Exactly solvable pieces for the spin-1 Heisenberg model on a planar tiling (3.5.3.5; 3.5.4.5), J = (1, 3/4, 1/4)

Spins 1 sit on an infinite planar tiling with the polygons (3.5.3.5; 3.5.4.5) around its vertices. Its 2D cell has ten sites (A1 to A8, B1, B2), and A3(1,0) is A3 shifted by (1,0) cells. Each cell's 20 bonds form three symmetry classes:
class 1, J₁ = 1: A1–A3(1,0), A1–A5, A2–A3, A2–A5(−1,0), A4–A6, A4–A8(0,−1), A6–A7(0,−1), A7–A8 (making squares)
class 2, J₂ = 3/4: A1–B1, A2–B1, A3–B2, A4–B2, A5–B2(1,1), A6–B1, A7–B2(1,1), A8–B1 (making four-arm stars)
class 3, J₃ = 1/4: A1–A6, A2–A8, A3–A4, A5–A7 (making dimers)
H = Σ J Sᵢ·Sⱼ counts each bond once, with ħ = 1. Bound the ground-state energy per site, e.

Decimal bounds are rounded outwards (lower ones down, upper ones up). Gaps and percentages come from the printed numbers.

Let cₖ be the mean of ⟨S·S⟩ over class k. The classes have 4/5, 4/5 and 2/5 bonds per site, so e = (4/5)c₁ + (3/5)c₂ + (1/10)c₃. An operator inequality on a small piece, averaged over its symmetry copies, constrains c₁, c₂ and c₃ in any state. Minimizing e under such constraints gives a lower bound. A piece's sites are numbered as listed, and a sum of spins shares its letter with its quantum number.

Single bonds allow −2 ≤ c₁, c₂, c₃ ≤ 1, so e ≥ −3, with the optimum c = (−2, −2, −2).

Stars.
(a) On the three-arm star {A1, A5, B1, A3(1,0)}, K = S₂+S₃+S₄ and T = S₁+K give S₁·K = (1/2)T(T+1) − (1/2)K(K+1) − 1, with minimum −4 at (K, T) = (3, 2) (next −3 at (2, 1), then −2 at (1, 0)). Its bonds 1–2, 1–4 (class 1) and 1–3 (class 2) give 2c₁ + c₂ ≥ −4, which the last optimum's −6 violates.
(b) On the four-arm star {B1, A1, A2, A6, A8}, K = S₂+S₃+S₄+S₅ and T = S₁+K give S₁·K = (1/2)T(T+1) − (1/2)K(K+1) − 1, with minimum −5 at (K, T) = (4, 3) (next −4 at (3, 2), then −3 at (2, 1)). Its four bonds of class 2 give 4c₂ ≥ −5, which the last optimum's −8 violates.
(c) The four-arm star {A1, A5, A6, B1, A3(1,0)} has the levels of (b). Its bonds 1–2, 1–5 (class 1), 1–4 (class 2) and 1–3 (class 3) give 2c₁ + c₂ + c₃ ≥ −5, which the last optimum's −8 violates.
By (a), (b) and (c), e = (3/10)(2c₁ + c₂) + (1/20)(4c₂) + (1/10)(2c₁ + c₂ + c₃) ≥ −6/5 − 1/4 − 1/2 = −39/20, now at c = (−11/8, −5/4, −1).

Simplices.
(d) On the triangle {A1, A6, B1}, T = S₁+S₂+S₃ gives S₁·S₂ + S₁·S₃ + S₂·S₃ = (1/2)T(T+1) − 3, with minimum −3 at T = 0 (next −2 at 1, then 0 at 2). Its bonds 1–3, 2–3 (class 2) and 1–2 (class 3) give 2c₂ + c₃ ≥ −3, which the last optimum's −7/2 violates.
By (a) and (d), e = (2/5)(2c₁ + c₂) + (1/10)(2c₂ + c₃) ≥ −8/5 − 3/10 = −19/10, now at c = (−3/2, −1, −1).

Complete multipartite pieces gain nothing, as c = (−3/2, −1, −1) still satisfies the one inequality kept for these pieces: 4c₁ ≥ −6, from equal weights on the square {A1, A2(1,0), A5, A3(1,0)} (opposite corners first).

Pieces with weighted inner bonds.
(e) On the 5-site piece {A1, A5, A3(1,0), A6, B1}, K = S₄+S₅, L = S₂+S₃+K and T = S₁+L give S₁·L + S₄·S₅ = (1/2)T(T+1) − (1/2)L(L+1) + (1/2)K(K+1) − 3, with minimum −5 at (K, L, T) = (0, 2, 1) and (1, 3, 2) (next −4). Its bonds 1–2, 1–3 (class 1), 1–5, 4–5 (class 2) and 1–4 (class 3) give 2c₁ + 2c₂ + c₃ ≥ −5, which the last optimum's −6 violates.
(f) On the bow tie {B1, A1, A6, A2, A8}, K = S₂+S₃, L = S₄+S₅, M = K+L and T = S₁+M give 2S₁·M + S₄·S₅ + S₂·S₃ = T(T+1) − M(M+1) + (1/2)L(L+1) + (1/2)K(K+1) − 6, with minimum −8 at (K, L, M, T) = (1, 1, 2, 1), (1, 2, 3, 2) and (2, 2, 4, 3) (next −7 at (0, 1, 1, 0) and (0, 2, 2, 1)), up to swapping like groups of sites. Its bonds 1–2, 1–3, 1–4, 1–5 (class 2) and 2–3, 4–5 (class 3), counted with their weights, give 8c₂ + 2c₃ ≥ −8, which the last optimum's −10 violates.
By (a), (e) and (f), e = (1/3)(2c₁ + c₂) + (1/15)(2c₁ + 2c₂ + c₃) + (1/60)(8c₂ + 2c₃) ≥ −4/3 − 1/3 − 2/15 = −9/5, now at c = (−3/2, −1, 0).

Trial states give upper bounds.
Put A3, A4, A5, A7 and B1 down and A1, A2, A6, A8 and B2 up in every cell. Then 8 of 8, 8 of 8 and 0 of 4 bonds are antiparallel, so c = (−1, −1, 1) and e ≤ −13/10 = −1.3.
On each antiparallel bond, with i up and j down, now apply exp(−2iθ SˣᵢSʸⱼ), and write s = sin θ, u = cos θ. These gates commute, and a partner of spin S shortens a site's mean spin by u^(2S). Summing 2S over a site's partners gives m = 6 (A1, A2, A3, A4, A5, A6, A7, A8) and 8 (B1, B2). With g = uᵐ⁻¹, a gated bond's ⟨S·S⟩ is multiplied by gᵢgⱼ + s(gᵢ + gⱼ), and any other's by u^(2S) for each partner that its ends don't share:
  c₁ = −u¹⁰ − 2su⁵
  c₂ = −u¹² − su⁵ − su⁷
  c₃ = u⁸
At s = 0.17, c ≈ (−1.17958, −1.15005, 0.88932) and e ≤ −1.5447.
Or isolate the squares {A1, A2(1,0), A5, A3(1,0)} and {A4, A7(0,−1), A6, A8(0,−1)}, repeated in every cell, and leave the other two spins unpolarized. Rotation-averaged ground states make all other bonds vanish. On {A1, A2(1,0), A5, A3(1,0)}, K = S₁+S₂, L = S₃+S₄ and T = K+L give K·L = (1/2)T(T+1) − (1/2)L(L+1) − (1/2)K(K+1), with minimum −6 at (K, L, T) = (2, 2, 0). So e ≤ (−2 × 6)/10 = −6/5 = −1.2.

Each row keeps the pieces above it, except in the last column. Gaps run from the exact fractions above to the −1.5447 of the gated state, relative to its magnitude.
pieces added | inequalities kept for these pieces (the strongest for each left side) | e ≥ | gap | e ≥ from these and single bonds
single bonds | 6 | −3.0000 | 94% | −3.0000
stars | 9 | −1.9500 | 26% | −1.9500
simplices | 1 | −1.9000 | 23% | −2.7000
complete multipartite pieces | 1 | −1.9000 | 23% | −2.6000
pieces with weighted inner bonds | 20 | −1.8000 | 17% | −2.1000
The last column also rests on:
  for simplices, e = (4/5)c₁ + (2/5)c₂ + (1/10)(2c₂ + c₃) ≥ −8/5 − 4/5 − 3/10 = −27/10
  for complete multipartite pieces, e = (3/5)c₂ + (1/10)c₃ + (1/5)(4c₁) ≥ −6/5 − 1/5 − 6/5 = −13/5
  for pieces with weighted inner bonds, e = (1/5)c₁ + (1/5)(−c₃) + (3/10)(2c₁ + 2c₂ + c₃) ≥ −2/5 − 1/5 − 3/2 = −21/10
Of the inequalities kept in all rows together, 24 aren't printed above, as no bound in the table needs them.

So −1.8000 ≤ e ≤ −1.5447. The gated state leaves slack 0.4908 in (a), 1.2301 in (e) and 0.5782 in (f). Multiplied by 1/3, 1/15 and 1/60, that is 64%, 32% and 4% of the gap of 0.2553. With e ≤ −1.5447, single bonds and the lettered inequalities force c₁ ≤ −1.118; −1.250 ≤ c₂ ≤ 0.311; c₃ ≥ −1.518. Separable pairs have c₁ ≥ −1, so there are entangled bonds in class 1.

Varying J₂ alone also uses:
  2c₁ ≥ −3, from equal weights on the two-arm star {A1, A5, A3(1,0)}
  2c₁ + c₃ ≥ −4, from equal weights on the three-arm star {A1, A5, A6, A3(1,0)}
  4c₁ + 3c₂ + 2c₃ ≥ −9, from weights 2 (1–2, 1–3, 1–4, 1–5) and 1 (4–5) on the 5-site piece {A1, A5, A3(1,0), A6, B1}
The bound is then a broken line:
J₂ | optimal c | e ≥
0 to 3/16 | (−3/2, −1/3, −1) | −13/10 − (4/15)J₂
3/16 to 1 | (−3/2, −1, 0) | −6/5 − (4/5)J₂
1 to 2 | (−11/8, −5/4, 1) | −1 − J₂